Second-order bounds on the double occupancy of C4 in catechol

Catechol, C₆H₆O₂, has the SMILES Oc1ccccc1O, whose order numbers its heavy atoms. It is held planar, with these (y, z) in Å: O1 (−1.27, −1.96), C2 (−0.63, −0.74), C3 (−1.28, 0.49), C4 (−0.52, 1.67), C5 (0.87, 1.60), C6 (1.52, 0.36), C7 (0.77, −0.81), O8 (1.40, −2.02), H on O1 (−2.23, −1.83), H on O8 (0.71, −2.71). The other hydrogens lie on the outer bisectors, with C–H = 1.09 Å. Ĥ is the Coulomb Hamiltonian of 10 π electrons (48 more are frozen) in 8 orbitals: π₁² π₂² π₃² π₄² π₅² of Hartree–Fock (RHF) in cc-pVDZ, and the 3 virtual π combinations closest to the STO-3G space. Its rounded integrals define a finite-basis problem, not the continuum one. Energies are in Eh, with totals counted from E(RHF) = −380.451 Eh. The Fock levels are π₁ −0.613 (41% on O1), π₂ −0.555 (51% on O8), π₃ −0.472 (23% on C4), π₄ −0.333, π₅ −0.303 (24% on C4), π₆ 0.236, π₇ 0.248 and π₈ 0.466. Percentages are uncertified weights of orbitals on atoms and, below, of vectors in excitations i → a of the RHF determinant (only the largest are listed).

ψ is the lowest of 1176 ¹A′ states (in Cs), and A is the double occupancy of C4, n↑n↓ in its atomic π orbital. Operators are projected on these states. Atomic orbitals are the valence STO-3G functions, projected on the active orbitals and Löwdin-orthogonalized. Enclose ⟨A⟩ in ψ with a width quadratic in the error of the trial states φ: configuration interaction truncated by excitation rank. A sharp floor under the second level may be used. Bounds are rounded outwards. Widths are taken from the printed bounds; other table entries, intermediate steps and diagnostics use unrounded values.

As exceptions, shares of the width and ratios quoted in the text come from the printed numbers. The bound s on the sine of φ's angle to ψ is rounded up.

On the ¹A′ states, verified factorizations give A₋ = 0 ≤ A ≤ A₊ = 1. The second ¹A′ level (45% π₅ → π₆), rounded down, is β = 0.173. A verified Cholesky factorization of Ĥ − β plus a rank-one term proves that only ψ lies below it (this step needs the whole matrix, and is not timed below). Let E and a be the means in φ, r = (Ĥ − E)φ, σ = ‖r‖ and f = (A − a)φ. By Temple and Eckart, the sine of φ's angle to ψ is at most s = σ/√(σ² + (β − E)²).

For x ⊥ φ, subtracting [Ĥ, |x⟩⟨φ| − |φ⟩⟨x|] from A leaves ⟨A⟩ unchanged since ψ is an eigenstate (the hypervirial theorem). In φ, the mean becomes a′ = a − 2⟨r, x⟩ and the spread ρ = ‖f − Kx‖, where K is Ĥ − E projected off φ. Splitting ψ along and across φ then puts ⟨A⟩ between a′ ∓ 2sρ + s²(A∓ − a′ ∓ 2σ‖x‖), and solving Kx ≈ f removes the term linear in s.

CISDTQ has E = −0.0663 and σ = 0.008721, so s = 0.008721/√(0.008721² + 0.2393²) ≈ 0.0365. It has a = 0.19565, ‖f‖ = 0.3967 and ⟨r, f⟩ = 4.16×10⁻⁵. On f, K has mean 0.63310 and root mean square 0.66820, so the best multiple is x = (0.63310/0.66820²) f = 1.42 f, with ρ = 0.3967×√(1 − (0.63310/0.66820)²) ≈ 0.127. With x minimizing ρ among m vectors f, Kf, …:
m | ms | ρ | ‖x‖ | a′ | 2sρ | lower | upper
0 | – | 0.397 | 0 | 0.19565 | 0.0289 | 0.166 | 0.226
1 | 3 | 0.127 | 0.562 | 0.19553 | 0.00924 | 0.186 | 0.206
2 | 7 | 0.0480 | 0.688 | 0.19556 | 0.00349 | 0.1917 | 0.2002
4 | 11 | 0.0136 | 0.725 | 0.19555 | 0.000990 | 0.1942 | 0.1977
8 | 16 | 0.00156 | 0.731 | 0.19555 | 0.000113 | 0.1951 | 0.1968
16 | 24 | 6.56×10⁻⁵ | 0.731 | 0.19555 | 4.78×10⁻⁶ | 0.1952 | 0.1967

At m = 16 the bounds are 0.19555 − 4.78×10⁻⁶ − 0.00133×(0.196 + 0.013) and 0.19555 + 4.78×10⁻⁶ + 0.00133×(0.804 + 0.013). The two terms in ρ are then 0.64% of the width, against 96% at m = 0. The last x is 29% π₅ → π₇, 17% π₃ → π₇ and 7.1% π₅ → π₈, and its largest contributions to a′ − a are −5.1×10⁻⁵ (π₃² π₄² π₅² → π₆² π₇² π₈²), −2.0×10⁻⁵ (π₁ π₃ π₄² π₅² → π₆² π₇² π₈²) and −6.6×10⁻⁶ (π₁ π₃² π₄² π₅ → π₆² π₇² π₈²).

Diagonalization gives 0.1955, from which these errors are counted. Each row uses the first m within 15% of its best width (before clipping to A's range), and the last column divides its width by 0.0689, the distance from RHF's 0.2644 to the uncertified true 0.1955 (A₋ or A₊ marks a bound no better than that):
φ | dimension | σ | s | error of a | of the last a′ | width at m = 0 | m used | lower | upper | relative width
RHF | 1 | 0.229 | 0.799 | 0.069 | −0.0052 | 1.0 | 4 | A₋ | A₊ | 15
CISD | 136 | 0.0731 | 0.297 | 0.0077 | 0.00019 | 0.52 | 8 | 0.16 | 0.28 | 1.7
CISDT | 466 | 0.0663 | 0.271 | 0.0064 | 0.00013 | 0.48 | 8 | 0.172 | 0.263 | 1.3
CISDTQ | 901 | 0.00872 | 0.0365 | 0.00010 | −4.3×10⁻⁷ | 0.060 | 16 | 0.1952 | 0.1967 | 0.022
CISDTQ5 | 1126 | 0.00838 | 0.0351 | 9.4×10⁻⁵ | −1.6×10⁻⁷ | 0.058 | 16 | 0.1952 | 0.1966 | 0.020

From CISD to CISDTQ5, s falls 8.5-fold, the plain width 9.0-fold and the corrected one 86-fold. The RHF value, 0.26441, is first excluded by CISDT, and CISDTQ5 proves that correlation in this space lowers ⟨A⟩ by 0.0678 to 0.0693.

Changing C7–O8 from 1.36 Å (moving its two sides rigidly), with new orbitals, CISDTQ5 gives:
C7–O8 | RHF | range | s | m | ρ | a′ | lower | upper
1.20 Å | 0.288 | [0, 1] | 0.033 | 16 | 7.2×10⁻⁵ | 0.2149 | 0.2146 | 0.2158
1.50 Å | 0.252 | [0, 1] | 0.036 | 16 | 6.2×10⁻⁵ | 0.1859 | 0.1855 | 0.1870
1.60 Å | 0.245 | [0, 1] | 0.037 | 16 | 6.0×10⁻⁵ | 0.1810 | 0.1807 | 0.1821

So ⟨A⟩ falls at each step from 1.20 Å to 1.60 Å.